Which solvable potential comes closest to a string-breaking potential for strangeonium?

In the continuum in three dimensions, H = −2∇² + V(r), in GeV and GeV⁻¹, for two quarks of mass 0.5, with V(r) = −0.5/r + 4(1 − e^(−0.05r)). With n radial nodes, bound the levels (n = 1, ℓ = 2), (n = 0, ℓ = 4), (n = 3, ℓ = 0) and (n = 2, ℓ = 3) by pointwise comparison with solvable potentials. Errors, in brackets, are relative to the binding energy below V(∞) = 4.

Bounds are rounded outwards (lower ones down, upper ones up). Errors and the gap come from the printed numbers.

Let U be V plus the centrifugal term. If U − W ≥ c everywhere, min–max puts each level above c plus W's level, and U − W ≤ c puts it below. Each c is proved in interval arithmetic, for rounded parameters. Only some of the forms tried are listed. On each side the last is the best, leaving aside any that barely improves on a simpler one. Errors are measured from the middle of the node count's interval.

For n = 1, ℓ = 2, U = −0.5/r + 4(1 − e^(−0.05r)) + 12/r², and a validated node count gives 1.9912 < E < 1.9913.
- The Coulomb form, W = 2[s(s − 1)/r² − b/r], has the level 2[−b²/(2n + 2s)²]. With s = 3 and b = 4.19: W = 12/r² − 8.38/r and U − W ≥ 2.301, tightest at r ≈ 7.6. Adding 2[−(4.19/8)²] ≈ −0.549 gives E ≥ 1.75 (12%).
- The Pöschl–Teller form, W = 2[α²s(s − 1)/sinh²(αr) − α²b(b + 1) sech²(αr)], has the level 2[−α²(b − s − 2n)²] if b > s + 2n. With α = 0.087, s = 2.7 and b = 11.1: W = 0.06948342/sinh²(0.087r) − 2.03318478 sech²(0.087r) and U − W ≥ 2.5992, tightest at r ≈ 12. Adding 2[−(0.087·6.4)²] ≈ −0.6201 gives E ≥ 1.979 (0.61%).
- From below, the search found no gain from moving s away from 3 in the Coulomb form.
- The oscillator form, W = 2[s(s − 1)/r² + b²r²], has the level 2[b(4n + 2s + 1)]. With s = 3 and b = 0.0574: W = 12/r² + 0.00658952r² and U − W ≤ 0.866, tightest at r ≈ 9.7. Adding 2[0.0574·11] ≈ 1.263 gives E ≤ 2.13 (6.9%).
- Pöschl–Teller, with α = 0.055, s = 3 and b = 22.8: W = 0.0363/sinh²(0.055r) − 3.282972 sech²(0.055r) and U − W ≤ 4, tightest at r ≈ 9.2 and ∞. Adding 2[−(0.055·17.8)²] ≈ −1.9169 gives E ≤ 2.084 (4.6%).
- The trigonometric Rosen–Morse form, W = 2[s(s − 1)α²/sin²(αr) − bα cot(αr)], has the level 2[−b²/(2n + 2s)² + α²(n + s)²] inside a wall at π/α. With α = 0.11, s = 4.11 and b = 4.55: W = 0.30932682/sin²(0.11r) − 1.001 cot(0.11r) and U − W ≤ 1.7733, tightest at r ≈ 4.2 and 12. Adding 2[0.5621² − (4.55/10.22)²] ≈ 0.2355 gives E ≤ 2.009 (0.88%).
- From above, the search found no gain from moving s away from 3 in the oscillator form.
The gap is 1.5%. This is how far the two best curves lie from U:
r | 2.9 | 4.6 | 10 | 13 | 16
probability inside r | 2% | 15% | 46% | 86% | 99%
Pöschl–Teller, below | 0.0355 | 0.0091 | 0.0059 | 0.0038 | 0.0453
trigonometric Rosen–Morse, above | 0.0931 | 0.0033 | 0.0094 | 0.0026 | 0.0673

For n = 0, ℓ = 4, U = −0.5/r + 4(1 − e^(−0.05r)) + 40/r², and a validated node count gives 2.07916 < E < 2.07917.
- Coulomb, with s = 5 and b = 5.53: W = 40/r² − 11.06/r and U − W ≥ 2.6226, tightest at r ≈ 9.1. Adding 2[−(5.53/10)²] ≈ −0.61162 gives E ≥ 2.010 (3.6%).
- Pöschl–Teller, with α = 0.073, s = 4.56 and b = 13.2: W = 0.1730177088/sinh²(0.073r) − 1.99773552 sech²(0.073r) and U − W ≥ 2.87165, tightest at r ≈ 12. Adding 2[−(0.073·8.64)²] ≈ −0.79562 gives E ≥ 2.0760 (0.16%).
- Oscillator, with s = 5 and b = 0.0575: W = 40/r² + 0.0066125r² and U − W ≤ 0.8635, tightest at r ≈ 9.7. Adding 2[0.0575·11] ≈ 1.2650 gives E ≤ 2.129 (2.6%).
- Pöschl–Teller, with α = 0.054, s = 5 and b = 23.1: W = 0.11664/sinh²(0.054r) − 3.24673272 sech²(0.054r) and U − W ≤ 4.0194, tightest at r ≈ 9.6. Adding 2[−(0.054·18.1)²] ≈ −1.9106 gives E ≤ 2.109 (1.6%).
- Trigonometric Rosen–Morse, with α = 0.087, s = 6.38 and b = 6.79: W = 0.5196027672/sin²(0.087r) − 1.18146 cot(0.087r) and U − W ≤ 2.03267, tightest at r ≈ 7.0 and 12. Adding 2[0.55506² − (6.79/12.76)²] ≈ 0.04985 gives E ≤ 2.0826 (0.18%).

For n = 3, ℓ = 0, U = −0.5/r + 4(1 − e^(−0.05r)), and a validated node count gives 2.2921 < E < 2.2922.
- Coulomb, with s = 1 and b = 4.21: W = −8.42/r and U − W ≥ 2.306, tightest at r ≈ 7.6. Adding 2[−(4.21/8)²] ≈ −0.554 gives E ≥ 1.75 (32%).
- Pöschl–Teller, with α = 0.098, s = 0.77 and b = 11: W = −0.0034017368/sinh²(0.098r) − 2.535456 sech²(0.098r) and U − W ≥ 2.5544, tightest at r ≈ 1.1 and 14. Adding 2[−(0.098·4.23)²] ≈ −0.3437 gives E ≥ 2.210 (4.8%).
- Oscillator, with s = 1 and b = 0.0465: W = 0.0043245r² and U − W ≤ 1.144, tightest at r ≈ 13. Adding 2[0.0465·15] ≈ 1.395 gives E ≤ 2.54 (15%).
- Pöschl–Teller, with α = 0.049, s = 1 and b = 25: W = −3.1213 sech²(0.049r) and U − W ≤ 4.014, tightest at r ≈ 12 and ∞. Adding 2[−(0.049·18)²] ≈ −1.556 gives E ≤ 2.46 (9.8%).
- Trigonometric Rosen–Morse, with α = 0.12, s = 2.17 and b = 3.05: W = 0.07312032/sin²(0.12r) − 0.732 cot(0.12r) and U − W ≤ 1.83, tightest at r ≈ 2.0 and 15. Adding 2[0.6204² − (3.05/10.34)²] ≈ 0.596 gives E ≤ 2.43 (8.1%).

For n = 2, ℓ = 3, U = −0.5/r + 4(1 − e^(−0.05r)) + 24/r², and a validated node count gives 2.5301 < E < 2.5302.
- Coulomb, with s = 4 and b = 6.87: W = 24/r² − 13.74/r and U − W ≥ 2.894, tightest at r ≈ 11. Adding 2[−(6.87/12)²] ≈ −0.656 gives E ≥ 2.23 (20%).
- Pöschl–Teller, with α = 0.067, s = 3.57 and b = 15.4: W = 0.0823722522/sinh²(0.067r) − 2.26748368 sech²(0.067r) and U − W ≥ 3.0666, tightest at r ≈ 17. Adding 2[−(0.067·7.83)²] ≈ −0.5504 gives E ≥ 2.516 (0.96%).
- Oscillator, with s = 4 and b = 0.0424: W = 24/r² + 0.00359552r² and U − W ≤ 1.274, tightest at r ≈ 14. Adding 2[0.0424·17] ≈ 1.442 gives E ≤ 2.72 (13%).
- Pöschl–Teller, with α = 0.047, s = 4 and b = 25.6: W = 0.053016/sinh²(0.047r) − 3.00848128 sech²(0.047r) and U − W ≤ 4.006, tightest at r ≈ 13 and ∞. Adding 2[−(0.047·17.6)²] ≈ −1.369 gives E ≤ 2.64 (7.5%).
- Trigonometric Rosen–Morse, with α = 0.077, s = 5.6 and b = 7.19: W = 0.30546208/sin²(0.077r) − 1.10726 cot(0.077r) and U − W ≤ 2.3133, tightest at r ≈ 5.2 and 17. Adding 2[0.5852² − (7.19/15.2)²] ≈ 0.2374 gives E ≤ 2.551 (1.4%).

By these comparisons, the step from (n = 1, ℓ = 2) up to (n = 0, ℓ = 4) is between 0.067 and 0.104, which proves their order.